Bound states of a tree with two attractive vertices and four leads

The wires are AB, GH of length 1; CF, DE of length 2; BC, BD, DG of length 3. Half-infinite leads start at B (three of them) and F. A continuous ψ has the energy ∫ψ′² + Σαψ(vertex)², with α = −1/2 at C and D; α = 0 at A; α = 1 at E, F and G; α = 2 at B and H. Count the levels λ = −κ² below the continuum, and bound them.

Bounds on λ and κ are rounded outwards (lower ones down, upper ones up).

For given vertex values, named after the vertices, the least energy is approached with ψ linear on the wires and nearly constant on the leads:

A² + 11B²/3 + C²/3 + 2D²/3 + 3E²/2 + 3F²/2 + 7G²/3 + 3H² − 2AB − 2BC/3 − 2BD/3 − CF − DE − 2DG/3 − 2GH
= (A − B)² + (3/2)(E − D/3)² + (3/2)(F − C/3)² + (1/6)(C − 2B)² + 2(B − D/6)² + (4/9)(D − 3G/4)² + (25/12)(G − 12H/25)² + (63/25)H².

No square is negative, so nothing lies below zero.

Cutting every wire at its midpoint lowers all levels, and forcing ψ = 0 at a vertex's neighbours raises the lowest. Either way, each attractive vertex is left at the centre of a star, whose κ solves one equation.

vertex | cut star | pinned star
C | κ[tanh(κ) + tanh(3κ/2)] = 1/2, κ ≤ 0.475 | unbound: Σ1/ℓ = 5/6 ≥ 1/2
D | κ[tanh(κ) + 2 tanh(3κ/2)] = 1/2, κ ≤ 0.369 | unbound: Σ1/ℓ = 7/6 ≥ 1/2

So the stars only exclude levels below −0.226.

With R the inverse of the zero-energy form's matrix, changing one α by −1/Rᵥᵥ makes that form singular, and a level passes through zero.

vertex | α | Rᵥᵥ | the count becomes
A | 0 | 11/7 | 1 for α < −7/11 ≈ −0.636
B | 2 | 4/7 | 1 for α < 1/4
C | −1/2 | 58/7 | 1 for α < −18/29 ≈ −0.621
D | −1/2 | 18/7 | 1 for α < −8/9 ≈ −0.889
E | 1 | 20/21 | 1 for α < −1/20 ≈ −0.0500
F | 1 | 100/63 | 1 for α < 37/100 ≈ 0.370
G | 1 | 4/7 | 1 for α < −3/4
H | 2 | 25/63 | 1 for α < −13/25 ≈ −0.520